Free energy of a three-colour vertex model on the square lattice

Each edge of the infinite square lattice has one of the colours a, b, c. Counting the distinct colours on its four edges, a vertex has Boltzmann weight 2 with one colour; 1 with three colours; and is otherwise forbidden. Bound κ = lim Z^(1/N), where Z sums these weights on a rectangle of N vertices, with the outgoing edges free. The free energy per vertex is −kT ln κ.

Bounds are rounded outwards (lower ones down, upper ones up), and the gaps between them come from the printed numbers.

Let λₙ and μₙ be the growth factors of Z per row on an open strip and on a cylinder, with rows of n vertices. Building Z column by column instead uses a matrix S that is symmetric, because the weights are mirror symmetric. Rayleigh's principle for S, with half of a strip as trial vector, gives κ^(n−m) ≥ λₙ/λₘ for even m < n, and tr Sⁿ gives κⁿ ≤ μₙ for even n (Calkin–Wilf).

Each growth factor is the top eigenvalue of a transfer matrix T, in which a row stands for the n edges that lead to the next. Rows equivalent under spatial symmetry or any permutation of the states form one class. Entry (i, j) sums the weights of all rows of class j that can follow one of class i. Rows that are forbidden, or that nothing can follow, are left out.

With no vertices a row is one free edge, so λ₀ = 3.
Strip of 1, on a alone: λ₁ = 14.
Strip of 2, on aa, ab: T = [28 38; 19 46], so λ₂ = 37 + √803 ≈ 65.337.
Cylinder of 2, joined both ways round, on aa, ab: T = [16 12; 6 13], so μ₂ = (29 + 3√33)/2 ≈ 23.117.
Strip of 3, on aaa, aab, aba, abc: T = [52 156 48 56; 39 144 62 61; 24 124 77 76; 28 122 76 77] maps (2, 2, 2, 2) to (624, 612, 602, 606), so 602/2 ≤ λ₃ ≤ 624/2. Numerically, λ₃ ≈ 304.93.
Cylinder of 3, on aaa, aab, abc: T = [22 60 18; 10 69 22; 9 66 29] has the characteristic factor x³ − 120x² + 1943x − 7260, so μ₃ ≈ 101.57.
Strip of 4, on aaaa, aaab, aaba, aabb, aabc, abab, abac, abba, abbc, abca: T = [104 276 208 158 216 58 140 118 108 90; 69 287 190 106 209 79 168 124 127 87; 52 190 232 128 229 105 210 86 84 100; 79 212 256 182 246 79 158 74 70 84; 54 209 229 123 235 107 205 81 83 102; 29 158 210 79 214 129 252 94 109 122; 35 168 210 79 205 126 251 105 94 129; 59 248 172 74 162 94 210 168 140 94; 54 254 168 70 166 109 188 140 164 104; 45 174 200 84 204 122 258 94 104 127] maps (2, 2, 2, 2, 2, 2, 2, 2, 2, 2) to (2952, 2892, 2832, 2880, 2856, 2792, 2804, 2842, 2834, 2824), so 2792/2 ≤ λ₄ ≤ 2952/2. Numerically, λ₄ ≈ 1423.1.
Cylinder of 4, on aaaa, aaab, aabb, aabc, abab, abac: T = [52 152 116 144 12 44; 19 148 78 134 28 63; 29 156 104 124 22 58; 18 134 62 139 39 74; 6 112 44 156 45 92; 11 126 58 148 46 90], so μ₄ ≈ 474.74.

Each eigenvalue lies between a Rayleigh quotient and the largest ratio (Tv)ᵢ/vᵢ of a positive vector (Collatz–Wielandt), and what follows uses those enclosures unrounded, or the exact values. The table takes the best m, and gives the least gap so far in ln κ over the estimated entropy, Δ ≈ 1.44 per vertex.
n | m | κ ≥ | κ ≤ | gap/Δ | time
1 | 0 | 4.6666 | – | – | <0.01 s
2 | 0 | 4.6668 | 4.8080 | 2.1% | <0.01 s
3 | 2 | 4.6669 | – | 2.1% | <0.01 s
4 | 2 | 4.66698 | 4.66782 | 0.012% | <0.01 s
5 | 4 | 4.66698 | – | 0.012% | <0.01 s
6 | 4 | 4.6669857 | 4.6669941 | 0.00012% | 0.01 s
7 | 6 | 4.6669858 | – | 0.00012% | <0.01 s
8 | 6 | 4.66698580 | 4.66698591 | 1.6×10⁻⁶% | 0.1 s
9 | 8 | 4.666985808 | – | 1.5×10⁻⁶% | 0.1 s
10 | 8 | 4.6669858089 | 4.6669858104 | 2.2×10⁻⁸% | 1 s

Parity matters here: μ₃^(1/3) = 4.6658 is below κ.

Altogether 1.54051342623 ≤ ln κ ≤ 1.54051342656. With all weights raised to the powers 1 ∓ 0.00005, μ₁₀ gives κ ≤ 4.6669627984 and κ ≤ 4.6670088232. As ln κ is convex in that power, chords to κ ≥ 4.6669858089 bound its slope, the mean log weight per vertex: 0.098609 ≤ ⟨ln w⟩ ≤ 0.098626. So the entropy has 1.441887 ≤ ln κ − ⟨ln w⟩ ≤ 1.441905.